3-state Potts model on the pyrochlore lattice, with J₁, J₂, J₃ and J₃′

The infinite pyrochlore lattice has sites (0,0,0), (1,1,0), (1,0,1), (0,1,1), repeated with periods (2,2,0), (2,0,2) and (0,2,2), with metric R² = x² + y² + z². Each site has one of 3 colours s, and H = Σ J δ(sᵢ, sⱼ), counting each pair once, with couplings labelled by symmetry class.

class | R² | example | pairs per site
1 | 2 | (0,0,0) to (1,1,0) | 3
2 | 6 | (0,0,0) to (2,−1,1) | 6
3 | 8 | (0,0,0) to (−2,2,0), no site at its midpoint | 3
3′ | 8 | (0,0,0) to (2,2,0), a site at its midpoint | 3

Bound the ground-state energy per site, E₀, for (J₁, J₂, J₃, J₃′) = (6, −4, 4, 1), (−8, 2, 1, 2) and (3, 2, 3, 3).

With spatial averages P = ⟨δ(sᵢ, sⱼ)⟩, the energy per site is E = 3J₁P₁ + 6J₂P₂ + 3J₃P₃ + 3J₃′P₃′. An inequality that holds in every state of a small cluster can be averaged over all the cluster's symmetry images. That makes it a linear constraint on these moments in any configuration, periodic or not. Below, a, b, c, … are the values on a cluster's sites, in order, and brackets give the classes of their pairs. Each step adds a constraint that the last optimum violates, and minimizes E again. The steps were picked from a wider search, with the final certificate known.

For (6, −4, 4, 1), E = 18P₁ − 24P₂ + 12P₃ + 3P₃′. Term by term, E ≥ −24 at the moments (P₁, P₂, P₃, P₃′) = (0, 1, 0, 0).
On the triangle a (2,2,0), b (0,1,1), c (2,0,2) [ab, bc in class 2; ac in 3], weights 1, −1, 1 give ⟨Σ N²⟩ = 3 − 4P₂ + 2P₃ ≥ 1, or L₁ = 1 − 2P₂ + P₃ ≥ 0. Here N is the total weight of the sites of one colour, and 3 integers with a given sum have the least Σ N² when as equal as possible. It was −1 at the last optimum; now linear programming gives E ≥ −12 at (0, 1, 1, 0).
On the triangle a (0,0,0), b (1,1,0), c (2,−1,1) [ab in 1; ac, bc in 2], weights 1, 1, −1 give ⟨Σ N²⟩ = 3 + 2P₁ − 4P₂ ≥ 1, or L₂ = 1 + P₁ − 2P₂ ≥ 0. It was −1, but (0, 1/2, 0, 0) still reaches −12.
On the regular tetrahedron a (0,0,0), b (1,1,0), c (1,0,1), d (0,1,1) [all pairs in class 1], unit weights give ⟨Σ N²⟩ = 4 + 12P₁ ≥ 4+1+1, or L₃ = −1 + 6P₁ ≥ 0. It was −1; now E ≥ −9 at (1/6, 7/12, 1/6, 0).
On the regular tetrahedron a (0,0,0), b (2,2,0), c (2,0,2), d (0,2,2) [bc, bd, cd in 3; ab, ac, ad in 3′], unit weights give ⟨Σ N²⟩ = 4 + 6P₃ + 6P₃′ ≥ 4+1+1, or L₄ = −1 + 3P₃ + 3P₃′ ≥ 0. It was −1/2; now E ≥ −17/2 at (1/6, 7/12, 1/6, 1/6).
The certificate is E + 17/2 = 9L₁ + 3L₂ + (5/2)L₃ + L₄, in which no term is negative. From above, a search of periodic cells suggests colour 1 at (0,0,0), (3,2,1), (1,3,2), (2,1,3); colour 2 at (3,3,0), (0,1,1), (2,0,2), (1,2,3); otherwise colour 3, with periods (4,0,0), (0,4,0), (0,0,4) (16-site cell). Per cell 8 of 48, 56 of 96, 8 of 48 and 8 of 48 pairs are alike, which matches the optimum, so E₀ = −17/2.
Relative to the ordering energy (a uniformly random configuration’s energy minus this one’s), 3 + 17/2 = 23/2, the gap went 135%, 30%, 30%, 4.3%, 0, and dropping one constraint reopens it to 13% (L₁), 4.3% (L₂), 22% (L₃) or 4.3% (L₄). For general couplings the multipliers are 3J₃ − 3J₃′ on L₁, 3J₃′ − 3J₂ − 3J₃ on L₂, (J₁ + J₂ + J₃ − J₃′)/2 on L₃ and J₃′ on L₄. Varying J₃′ alone, the proof holds for 0 ≤ J₃′ ≤ 4.

For (−8, 2, 1, 2), E = −24P₁ + 12P₂ + 3P₃ + 6P₃′. With L₁ to L₄, E ≥ −23 at (1, 0, 1/3, 0).
On (−1,−1,0), (0,0,0), (1,0,1) [ab, bc in 1; ac in 2], weights 1, −1, 1 give ⟨Σ N²⟩ = 3 − 4P₁ + 2P₂ ≥ 1, or L₅ = 1 − 2P₁ + P₂ ≥ 0. It was −1; now E ≥ −11 at (5/6, 2/3, 1/3, 0).
On (0,0,0), (1,1,0), (2,2,0) [ab, bc in 1; ac in 3′], weights 1, −1, 1 give ⟨Σ N²⟩ = 3 − 4P₁ + 2P₃′ ≥ 1, or L₆ = 1 − 2P₁ + P₃′ ≥ 0. It was −2/3, but (1/2, 0, 1/3, 0) still reaches −11.
On a (−1,0,−1), b (0,0,0), c (−2,2,0), d (0,1,1) [ab, bd in 1; ac, ad, cd in 2; bc in 3], weights 1, −1, 1, 1 give ⟨Σ N²⟩ = 4 − 4P₁ + 6P₂ − 2P₃ ≥ 1+1, or L₇ = 1 − 2P₁ + 3P₂ − P₃ ≥ 0. It was −1/3; now E ≥ −32/3 at (5/9, 1/9, 2/9, 1/9).
On a (1,1,0), b (2,2,0), c (1,0,1), d (3,2,1), e (2,0,2) [ab, ac, bd, ce in 1; ad, ae, bc, de in 2; be, cd in 3], weights 1, −1, −1, 1, 1 give ⟨Σ N²⟩ = 5 − 8P₁ + 8P₂ − 4P₃ ≥ 1, or L₈ = 1 − 2P₁ + 2P₂ − P₃ ≥ 0. It was −1/9; now E ≥ −21/2 at (7/12, 1/6, 1/6, 1/6).
The certificate is E + 21/2 = (3/2)L₄ + 9L₅ + (3/2)L₆ + (3/2)L₈. Take colour 1 at (0,0,0), (1,1,0), (1,0,1), (0,1,1); colour 2 at (0,2,2), (1,3,2), (1,2,3), (0,3,3); otherwise colour 3, with periods (2,0,2), (0,4,0), (−2,2,4) (12-site cell). Per cell 21 of 36, 12 of 72, 6 of 36 and 6 of 36 pairs are alike, which matches the optimum, so E₀ = −21/2.
Relative to the ordering energy, −1 + 21/2 = 19/2, the gap went 132%, 5.3%, 5.3%, 1.8%, 0, and dropping one constraint reopens it to 16% (L₄), 16% (L₅), 5.3% (L₆) or 1.8% (L₈). The simpler choice of colour 1 where x + y − z ≡ 0 mod 8; otherwise colour 2 (8-site cell) has moments (3/4, 1/2, 1/2, 3/4), so the certificate's nonzero terms are L₄ = 11/4 and L₆ = 1/4, and it lies (3/2)·(11/4) + (3/2)·(1/4) = 9/2 above the lower bound.

For (3, 2, 3, 3), E = 9P₁ + 12P₂ + 9P₃ + 9P₃′. With L₁ to L₈, E ≥ 9/2 at (1/6, 0, 0, 1/3).
On the tetrahedron a (2,1,−1), b (0,0,0), c (2,2,0), d (1,0,1) [ac, bd in 1; ab, ad, cd in 2; bc in 3′], unit weights give ⟨Σ N²⟩ = 4 + 4P₁ + 6P₂ + 2P₃′ ≥ 4+1+1, or L₉ = −1 + 2P₁ + 3P₂ + P₃′ ≥ 0. It was −1/3; now E ≥ 35/6 at (1/6, 1/9, 0, 1/3).
On the tetrahedron a (0,0,0), b (−2,2,0), c (0,1,1), d (−2,0,2) [ac in 1; bc, cd in 2; ab, ad, bd in 3], unit weights give ⟨Σ N²⟩ = 4 + 2P₁ + 4P₂ + 6P₃ ≥ 4+1+1, or L₁₀ = −1 + P₁ + 2P₂ + 3P₃ ≥ 0. It was −11/18; now E ≥ 13/2 at (1/6, 1/6, 1/6, 1/6).
On a (0,0,0), b (1,1,0), c (2,2,0), d (1,0,1), e (0,1,1), f (2,0,2), g (0,2,2) [ab, ad, ae, bc, bd, be, de, df, eg in 1; bf, bg, cd, ce, dg, ef in 2; cf, cg, fg in 3; ac, af, ag in 3′], unit weights give ⟨Σ N²⟩ = 7 + 18P₁ + 12P₂ + 6P₃ + 6P₃′ ≥ 9+4+4, or L₁₁ = −5 + 9P₁ + 6P₂ + 3P₃ + 3P₃′ ≥ 0. It was −3/2; now E ≥ 121/17 at (22/51, 1/51, 3/17, 8/51).
On a (2,1,−1), b (1,2,−1), c (0,0,0), d (1,1,0), e (2,2,0), f (1,0,1), g (0,1,1), k (2,0,2), l (0,2,2), with [ab] for δ(a, b), add these lines, whose means follow the arrows:
  3([cf] + [cg] + [fg] + [fk] + [gl]) + 2([ab] + [ae] + [be]) − ([cd] + [de] + [df] + [dg]) − 2([ad] + [bd]) → 13P₁
  5([ef] + [eg]) + 3([fl] + [gk]) + 2([ac] + [af] + [bc] + [bg]) + [dk] + [dl] → 26P₂
  5([ek] + [el] + [kl]) → 15P₃
  5[ce] + 3([ck] + [cl]) + 2([ag] + [bf]) → 15P₃′
Over 3⁹ states the least sum is 13, so L₁₂ = −13 + 13P₁ + 26P₂ + 15P₃ + 15P₃′ ≥ 0. It was −32/17; now E ≥ 101/13 at (14/39, 5/39, 5/39, 8/39).
On a cluster of 10 sites, optimized weights (not listed), checked on all 3¹⁰ states, give L₁₃ = −37 + 41P₁ + 46P₂ + 47P₃ + 47P₃′ ≥ 0. It was −28/39; now E ≥ 557/71 at (77/213, 23/213, 10/71, 16/71).
The certificate is E − 557/71 = (13/71)L₁₁ + (33/142)L₁₂ + (15/142)L₁₃. Take colour 1 where 7x + z ≡ 0, 1, 3, 4, 7, 18, 21, 22 mod 24; colour 2 for 10, 13, 14, 16, 17, 19, 20, 23; otherwise colour 3 (48-site cell). Per cell 48 of 144, 60 of 288, 24 of 144 and 24 of 144 pairs are alike, and the moments are (1/3, 5/24, 1/6, 1/6), so 557/71 ≤ E₀ ≤ 17/2. The gap, (13/71)·(1/4) + (33/142)·(7/4) + (15/142)·(23/12) = 93/142, comes from L₁₁ = 1/4, L₁₂ = 7/4 and L₁₃ = 23/12. The search did not close it.
Relative to the ordering energy, 13 − 17/2 = 9/2, the gap went 89%, 59%, 44%, 31%, 16%, 15%, and dropping one constraint widens it to 19% (L₁₁), 21% (L₁₂) or 16% (L₁₃). The simpler choice of colour 1 where 3x + z ≡ 0, 1, 3, 4 mod 12; colour 2 for 2, 5, 8, 11; otherwise colour 3 (24-site cell) has moments (4/9, 1/18, 2/9, 2/9), so the certificate's nonzero terms are L₁₁ = 2/3, L₁₂ = 8/9 and L₁₃ = 14/3, and it lies (13/71)·(2/3) + (33/142)·(8/9) + (15/142)·(14/3) = 175/213 above the lower bound.

The searches whose results were kept took 1 s.